The vorticity at which a superconducting ring nucleates in a uniform field

The linearized Ginzburg–Landau operator H = (−i∇ − A)² − 6r² acts on the continuum ring 1/2 < r < 1, with ψ = 0 at r = 1/2 and ∂ψ/∂r = 0 at r = 1. The field is B = 4, in the hole too, so A_φ = 2r. Which angular factor e^(imφ) has the lowest level E, and what is E?

Bounds are rounded outwards (lower ones down, upper ones up). Gaps come from the printed numbers.

The enclosed flux is Φ = 2r² quanta, and sector m has the potential (m − Φ)²/r² − 6r². Since 0.5 ≤ Φ ≤ 2, any m < 0 or m > 2 has a higher potential everywhere than the nearer of those two, and can't be lowest. Put r = 1/2 + ½x and call the radial function f(x). For f > 0 obeying the boundary conditions, a sector's lowest level lies within the range of Hf/f (Barta). When its numerator and denominator are expanded in x^j(1 − x)^(n − j), with n the larger degree, Hf/f is a weighted mean of the ratios of their coefficients. Numerical solutions suggest separating the sectors at 3.5.

m = 1: Hf = [−(8 + 16x + 8x²)f″ − (8 + 8x)f′ − (1 + 20x + 14x² + 4x³ + x⁴)f]/(2 + 4x + 2x²), with f′(1) = 0.
  f = x(64 − 32x + 11x² − 22x³ + 19x⁴ − 9x⁵ + 2x⁶), f′ = 64 − 64x + 33x² − 88x³ + 95x⁴ − 54x⁵ + 14x⁶,
  Hf/f = (432 + 568x + 829x² − 1870x³ + 611x⁴ + 1061x⁵ − 795x⁶ + 32x⁷ − 11x⁸ + x⁹ − 2x¹⁰)/(128 + 192x + 22x² − 64x³ − 28x⁴ + 14x⁵ + 6x⁶ − 10x⁷ + 4x⁸).
The ratios are 432/128 ≈ 3.38, 4888/1472 ≈ 3.32, 25381/7510 ≈ 3.38, 77050/22384 ≈ 3.44, 149165/43148 ≈ 3.46, 192313/56182 ≈ 3.42, 168543/50028 ≈ 3.37, 100208/30074 ≈ 3.33, 38920/11674 ≈ 3.33, 8840/2640 ≈ 3.35, 856/264 ≈ 3.24, all below 3.5.

m = 0: Hf = [−(8 + 8x)f″ − 8f′ − (1 + 3x + 3x² + x³)f]/(2 + 2x).
  f = x(2 − x), f′ = 2 − 2x,
  Hf/f = (30 − 5x − 3x² + x³ + x⁴)/(4 + 2x − 2x²).
The ratios are 30/4 ≈ 7.50, 115/18 ≈ 6.39, 162/28 ≈ 5.79, 100/18 ≈ 5.56, 24/4 ≈ 6.00, all above 3.5.

m = 2: Hf = [−(8 + 16x + 8x²)f″ − (8 + 8x)f′ + (15 − 36x − 22x² − 4x³ − x⁴)f]/(2 + 4x + 2x²).
  f = x(38 − 19x + 18x² − 33x³ + 27x⁴ − 13x⁵ + 3x⁶), f′ = 38 − 38x + 54x² − 132x³ + 135x⁴ − 78x⁵ + 21x⁶,
  Hf/f = (314 − 37x + 1894x² − 3253x³ + 1691x⁴ + 1066x⁵ − 1143x⁶ + 103x⁷ − 41x⁸ + x⁹ − 3x¹⁰)/(76 + 114x + 36x² − 32x³ − 42x⁴ + 16x⁵ + 8x⁶ − 14x⁷ + 6x⁸).
The ratios are 314/76 ≈ 4.1316, 3103/874 ≈ 3.5503, 15691/4482 ≈ 3.5009, 48247/13480 ≈ 3.5792, 94784/26278 ≈ 3.6070, 123429/34624 ≈ 3.5648, 109555/31182 ≈ 3.5134, 66792/18930 ≈ 3.5284, 26952/7402 ≈ 3.6412, 6320/1680 ≈ 3.7619, 592/168 ≈ 3.5238, all above 3.5.

So the ground state has m = 1. Polynomials fitted to flatten Hf/f about the numerical energies, checked exactly, for it and for m = 2, which lies about 0.255 higher:
degree | E ≥ | E ≤ | m = 2 level ≥ | ≤ | E's gap/splitting | seconds
3 | 2.9 | 7.5 | 2 | 16 | 18 | 0.007
4 | 2.5 | 5.1 | 1.4 | 7.8 | 10 | 0.01
6 | 3.27 | 3.42 | 3.38 | 3.84 | 0.59 | 0.02
8 | 3.3395 | 3.3467 | 3.584 | 3.612 | 0.028 | 0.03
11 | 3.343032 | 3.343097 | 3.59760 | 3.59792 | 2.5e-4 | 0.04
15 | 3.343064493 | 3.343064592 | 3.59775905 | 3.59775966 | 3.9e-7 | 0.06

The candidate sectors' lowest levels are about 5.917 (m = 0), 3.343 (m = 1) and 3.598 (m = 2).

The lowest sector as B is scaled:
factor | m | lower | upper
0.3 | 0 | 3.1985 | 3.1986
0.55 | 1 | 3.0557 | 3.0558
0.85 | 1 | 3.1132 | 3.1133
1 | 1 | 3.3430 | 3.3431
1.1 | 2 | 3.4291 | 3.4292
So E is lower at factor 0.55 than at 0.3, although the field is stronger.